Consistent marginals for the spin-(1, ½) Heisenberg chain with single-ion anisotropy

Each cell n ∈ ℤ has spins aₙ and bₙ of lengths 1 and ½ (ħ = 1), and

H = Σₙ [aₙ·bₙ + bₙ·aₙ₊₁ − (aᶻₙ)²].

Bound the ground-state energy per cell, e, by requiring a cluster's density matrix to look translation invariant.

Gaps and percentages come from the printed, rounded numbers, unless stated otherwise.

On the consecutive sites a₁, b₁, a₂, b₂ (written a₁…b₂), sharing each term equally among its copies gives

K = (1/2) (a₁·b₁ + a₂·b₂) + b₁·a₂ − (1/2) [(aᶻ₁)² + (aᶻ₂)²],

whose translates add up to H. The sectors of K begin at −2.055 for total Sᶻ = 0 (10 states), −2.476 for ±1 (8), −1.883 for ±2 (4) and 0 for ±3 (1). So e ≥ −2.476 (bounds are verified and rounded outwards). Averaged over translations, the true state has the same reduced density matrix (marginal) on a₁b₁ and a₂b₂, and minimizing ⟨K⟩ under that condition raises the bound to −2.352. To see what matters, each row below requires one more operator to have the same mean on all its copies in the cluster. Each was picked for its gain and simplicity, from up to 13 tried at that step.

operator | copies' means in the previous optimal density matrix | e ≥ | part of the full gain so far | lost if only this row is dropped (from unrounded values)
aₙ·bₙ | −0.46, −0.93 | −2.393 | 67% | 0.7%
(aᶻₙ)² | 0.940, 0.896 | −2.379 | 78% | 23%
aᶻₙbᶻₙ | −0.372, −0.449 | −2.352 | 100% | 22%

The multipliers of these conditions add terms that cancel between translates. Rounded, they give the certificate

K′ = 0.5 a₁·b₁ + 0.5 a₂·b₂ + b₁·a₂ + 0.25 (aᶻ₁)² − 1.25 (aᶻ₂)² + 0.5 aᶻ₁bᶻ₁ − 0.5 aᶻ₂bᶻ₂.

The sectors of K′ begin at −2.359 for total Sᶻ = 0, −2.356 for ±1, −2.253 for ±2 and 0 for ±3. So e ≥ −2.359. The last row's −2.352 uses the multipliers before rounding, in a separate certificate.

On b₁…b₃, equal shares give −2.4500, and equal marginals on b₁a₂b₂ and b₂a₃b₃ give −2.3321.

operator | copies' means in the previous optimal density matrix | e ≥ | part of the full gain so far | lost if only this row is dropped (from unrounded values)
aₙ·bₙ | −0.70, −0.92 | −2.4261 | 20% | 25%
bₙ·aₙ₊₁ | −0.93, −0.56 | −2.3657 | 72% | 25%
aᶻₙbᶻₙ | −0.378, −0.450 | −2.3500 | 85% | 14%
bᶻₙaᶻₙ₊₁ | −0.454, −0.381 | −2.3336 | 99% | 14%

Rounded, the multipliers of these conditions give

K″ = 0.75 a₂·b₂ + 0.25 a₃·b₃ + 0.25 b₁·a₂ + 0.75 b₂·a₃ − 0.5 (aᶻ₂)² − 0.5 (aᶻ₃)² + 0.25 aᶻ₂bᶻ₂ − 0.25 aᶻ₃bᶻ₃ − 0.25 bᶻ₁aᶻ₂ + 0.25 bᶻ₂aᶻ₃.

The sectors of K″ begin at −2.33784 for total Sᶻ = ±½, −2.303 for ±3/2, −2.251 for ±5/2 and 0 for ±7/2. So e ≥ −2.3379. The last row's −2.3336 uses the multipliers before rounding, and the full −2.3321 uses all the conditions, in separate certificates.

Matrix-product states of bond dimension χ give e ≤ −2.3263 (χ = 2), −2.32785 (χ = 4) and −2.32790 (χ = 8 to 32). The best product state found has −2.00000, so the correlation energy is about 0.32790. The table's three lower bounds impose no condition, equal means for the terms of H, and equal marginals. The gap from the third to −2.32790 is given relative to the correlation energy.

best cluster tried of each length | states | no condition | terms of H | marginals | gap | time
a₁b₁a₂ | 18 | −2.415 | −2.415 | −2.415 | 27% | 0.04 s
a₁…b₂ | 36 | −2.476 | −2.379 | −2.352 | 7.3% | 0.06 s
b₁…b₃ | 72 | −2.4500 | −2.3657 | −2.3321 | 1.3% | 0.08 s
a₁…b₃ | 216 | −2.412 | −2.343 | −2.3298 | 0.58% | 0.1 s
a₁…a₄ | 648 | −2.362 | −2.33281 | −2.32815 | 0.076% | 1 s

Hence −2.32815 ≤ e ≤ −2.32790. The lower bound comes from the marginals on a₁…a₄, by a separate certificate that is not printed. On a₁…a₄, operators outside H close 95% of the gap left at −2.33281.

uncertified mean | optimum on 4 spins | on 7 | trial state
aₙ·bₙ | −0.720 | −0.711 | −0.711
bₙ·aₙ₊₁ | −0.736 | −0.711 | −0.711
(aᶻₙ)² | 0.895 | 0.906 | 0.906
aᶻₙbᶻₙ | −0.379 | −0.396 | −0.397

The optimum has entropy 1.19 bits on a₁…b₂ but 1.56 on a₁b₁, a drop that no translation-invariant state can have. On a₁…a₄ the drop is 0.13 bits.

With coefficient g on O = (aᶻₙ)², equal marginals within a₁…b₃ and freshly optimized trial states with χ ≤ 16 give:

g | e ≥ | e ≤ | product state | gap | ⟨O⟩ at the optimum | in the trial state
−0.25 | −1.6708 | −1.6651 | −1.2500 | 1.4% | 0.847 | 0.856
−0.5 | −1.8856 | −1.8818 | −1.5000 | 1.0% | 0.871 | 0.876
−1 | −2.3298 | −2.32790 | −2.00000 | 0.58% | 0.904 | 0.906
−1.5 | −2.78731 | −2.78635 | −2.50000 | 0.34% | 0.925 | 0.927
−2 | −3.25407 | −3.25353 | −3.00000 | 0.21% | 0.941 | 0.941